A correlation in the three-state Potts antiferromagnet on the triangle-centred kagome lattice

The infinite triangle-centred kagome lattice has sites A to E in each cell (x,y). The bonds are A–B, A–C(−1,0), A–E(0,−1), B–C, B–C(−1,0), B–D, B–E, B–E(0,−1), C–D, C–E, C–E(1,−1), D–E and their translates, where a bare letter means cell 0. Each site has one of the colours a, b, c, and δᵢⱼ is 1 for equal colours and 0 otherwise. The Boltzmann weight has a factor (2/3)^δᵢⱼ for each bond. Bound ⟨δᵢⱼ⟩ on sites A and B, averaged over the lattice's symmetries, in any periodic Gibbs state.

Bounds are rounded outwards (lower ones down, upper ones up), and the gaps between them come from the printed numbers.

Averaging over lattice symmetries and permuting the colours keeps a state Gibbs. In a Gibbs state any finite set of free sites has Boltzmann probabilities given its boundary (the Dobrushin–Lanford–Ruelle equations), but the boundary's distribution is unknown. So any quantity's average lies between its least and greatest conditional mean, and terms that average to zero by symmetry may be added to it first. The tables give these conditional means, with one boundary state for each distinct row of means, and in each ⟨X⟩ is the wanted average.

Let site 0 = A be free, with the boundary 1 = B, 2 = C(−1,0), 3 = E(0,−1). Take X = (δ₀₁ + δ₀₂ + δ₀₃)/3.
boundary | odds a:b:c | X
aaa | 8:27:27 | 4/31
aab | 4:6:9 | 14/57
abc | 1:1:1 | 1/3
X is least at aaa, so ⟨X⟩ ≥ 4/31. X is greatest at abc, so ⟨X⟩ ≤ 1/3.

Let site 0 = B be free, with the boundary 1 = A, 2 = C, 3 = C(−1,0), 4 = D, 5 = E, 6 = E(0,−1). Take X = (δ₀₁ + δ₀₄)/2 and Y = (δ₁₃ + δ₁₆ + δ₂₄ + δ₄₅)/4. By symmetry ⟨X⟩ = ⟨Y⟩.
boundary | odds a:b:c | X | Y | X − (2/15)(X − Y) | X − (1/6)(X − Y)
aaaaaa | 64:729:729 | 32/761 | 1 | 0.170 | 0.202
aaaaab | 32:162:243 | 32/437 | 3/4 | 0.163 | 0.186
aaaabb | 16:36:81 | 16/133 | 1/2 | 0.171 | 0.184
aaaabc | 8:27:27 | 4/31 | 1/2 | 0.178 | 0.191
aaabaa | 32:162:243 | 97/437 | 1/2 | 0.259 | 0.268
aaabab | 16:36:81 | 26/133 | 1/4 | 0.203 | 0.205
aaabac | 8:27:27 | 35/124 | 1/4 | 0.278 | 0.277
aaabba | 16:36:81 | 26/133 | 3/4 | 0.269 | 0.288
aaabbb | 8:8:27 | 8/43 | 1/2 | 0.228 | 0.238
aaabbc | 4:6:9 | 5/19 | 1/2 | 0.295 | 0.303
aaabca | 8:27:27 | 35/124 | 1/2 | 0.311 | 0.319
aaabcb | 4:6:9 | 5/19 | 1/4 | 0.261 | 0.261
aaabcc | 4:9:6 | 13/38 | 1/4 | 0.330 | 0.327
aababb | 8:8:27 | 8/43 | 1/4 | 0.195 | 0.197
aababc | 4:6:9 | 4/19 | 1/4 | 0.216 | 0.217
aabbab | 8:8:27 | 8/43 | 0 | 104/645 | 0.155
aabbac | 4:6:9 | 5/19 | 0 | 0.228 | 0.219
aabbcc | 1:1:1 | 1/3 | 0 | 0.289 | 0.278
aabcab | 4:6:9 | 13/38 | 0 | 0.296 | 0.285
aabcbb | 6:4:9 | 15/38 | 0 | 0.342 | 0.329
aabccb | 1:1:1 | 1/3 | 1/4 | 0.322 | 0.319
ababba | 8:8:27 | 8/43 | 1 | 0.295 | 0.322
ababbc | 6:4:9 | 5/19 | 3/4 | 0.328 | 0.344
ababcc | 1:1:1 | 1/3 | 1/2 | 0.356 | 0.361
abacba | 4:6:9 | 13/38 | 1/2 | 0.363 | 0.368
abacbb | 6:4:9 | 15/38 | 1/4 | 0.375 | 169/456
abbabb | 36:16:81 | 36/133 | 0 | 0.235 | 0.226
abbabc | 6:4:9 | 6/19 | 0 | 0.274 | 0.263
abbcbb | 27:8:27 | 27/62 | 0 | 0.377 | 0.363
X − (2/15)(X − Y) is least at aabbab, so ⟨X⟩ ≥ 104/645. X − (1/6)(X − Y) is greatest at abacbb, so ⟨X⟩ ≤ 169/456.

Let sites 0 = A and 1 = B be free, with the boundary 2 = C(−1,0), 3 = E(0,−1), 4 = C, 5 = D, 6 = E. Take X = δ₀₁, Y = (δ₀₂ + δ₀₃)/2, V = (δ₀₄ + δ₀₆)/2 and W = (δ₂₅ + δ₃₅)/2. By symmetry ⟨X⟩ = ⟨Y⟩ and ⟨V⟩ = ⟨W⟩.
boundary | X | Y | V | W | X − (19/100)(X − Y) + (1/45)(V − W) | X − (7/29)(X − Y) + (1/30)(V − W)
aaaaa | 0.303 | 0.205 | 0.205 | 1 | 0.267 | 0.253
aaaab | 0.2945 | 0.2012 | 0.3073 | 1 | 0.261 | 0.249
aaaba | 0.2945 | 0.2012 | 0.2012 | 0 | 0.281 | 0.2787
aaabb | 0.2817 | 0.1957 | 0.3113 | 0 | 0.272 | 0.271
aaabc | 178/637 | 124/637 | 0.299 | 0 | 0.270 | 0.269
aabab | 0.282 | 0.196 | 0.427 | 1 | 0.253 | 0.242
aabac | 178/637 | 124/637 | 0.4027 | 1 | 0.25005 | 0.239
aabbb | 22/83 | 172/913 | 399/913 | 0 | 0.260 | 0.261
aabbc | 106/409 | 76/409 | 333/818 | 0 | 0.254 | 0.255
aabcb | 106/409 | 76/409 | 171/409 | 0 | 0.255 | 0.255
abaaa | 0.2747 | 209/697 | 0.3135 | 1/2 | 0.275 | 0.275
abaab | 121/433 | 131/433 | 131/433 | 1/2 | 0.279 | 0.278
abaac | 106/409 | 119/409 | 295/818 | 1/2 | 0.262 | 0.262
ababa | 121/433 | 131/433 | 133/433 | 1/2 | 0.280 | 0.2786
ababc | 17/65 | 19/65 | 23/65 | 1/2 | 0.264 | 0.264
abaca | 106/409 | 119/409 | 124/409 | 0 | 0.272 | 0.277
abacb | 17/65 | 19/65 | 19/65 | 0 | 0.274 | 0.27871
abacc | 32/131 | 37/131 | 95/262 | 0 | 0.260 | 0.266
abcac | 32/131 | 37/131 | 57/131 | 1/2 | 0.2501 | 0.251
abccc | 16/69 | 19/69 | 31/69 | 0 | 0.2501 | 0.257
X − (19/100)(X − Y) + (1/45)(V − W) is least at aabac, so ⟨X⟩ ≥ 0.2500. X − (7/29)(X − Y) + (1/30)(V − W) is greatest at abacb, so ⟨X⟩ ≤ 0.2788.

Let sites 0 = A, 1 = B and 2 = D be free, with the boundary 3 = C(−1,0), 4 = E(0,−1), 5 = C, 6 = E. Take X = (δ₀₁ + δ₁₂)/2 and Y = (δ₀₃ + δ₀₄ + δ₂₅ + δ₂₆)/4. By symmetry ⟨X⟩ = ⟨Y⟩.
boundary | X | Y | X + (1/45)(X − Y) | X − (1/5)(X − Y)
aaaa | 0.296 | 0.202 | 0.298 | 0.277
aaab | 0.2777 | 0.2472 | 0.278 | 0.272
aabb | 0.270 | 0.190 | 0.272 | 0.254
aabc | 0.255 | 137/582 | 0.2554 | 0.251
abab | 395/1451 | 433/1451 | 0.272 | 2013/7255
abac | 0.2559 | 0.2891 | 0.2552 | 0.263
X + (1/45)(X − Y) is least at abac, so ⟨X⟩ ≥ 0.2552. X − (1/5)(X − Y) is greatest at abab, so ⟨X⟩ ≤ 2013/7255.

Using every such identity gives a linear program for the boundary states' probabilities. Each row below adds one set of free sites, which replaces any that it contains. Gaps are relative to |⟨δᵢⱼ⟩ − 1/3|, the distance from random states, which is 0.0677 at the last row's midpoint.
region added | unknowns | ⟨δᵢⱼ⟩ ≥ | ⟨δᵢⱼ⟩ ≤ | gap | time
each single site | 47 | 0.253 | 0.278 | 37% | 0.01 s
A, B | 25 | 0.255 | 0.278 | 34% | <0.01 s
C(−1,0), B | 599 | 0.2638 | 0.2684 | 6.8% | 0.3 s
A, B, D | 582 | 0.2638 | 0.2684 | 6.8% | 0.2 s
C(−1,0), A, B | 204 | 0.2638 | 0.2684 | 6.8% | 0.1 s
C(−1,0), D(−1,0), A, B | 122 | 0.2638 | 0.2681 | 6.4% | 0.3 s
A, B, C, D, A(1,0) | 25 | 0.2638 | 0.2681 | 6.4% | 0.1 s
A, B, C, D, E, A(0,1) | 196 | 0.2638 | 0.2674 | 5.3% | 3 s
A, B, C, D, E, A(1,0), A(0,1) | 31 | 0.2638 | 0.2674 | 5.3% | 0.8 s

In row 7, the range is [0.2576, 0.2747] from one region and its own symmetries alone, the same with identities between single sites and [0.2638, 0.2681] with those between pairs. With the weight (2/3)^(δᵢⱼ) changed to w^(δᵢⱼ), row 7 gives [0.1933, 0.2215] at w = 1/3, [0.2295, 0.2421] at w = 1/2, [0.2910, 0.2921] at w = 4/5 and [0.3064, 0.3068] at w = 7/8.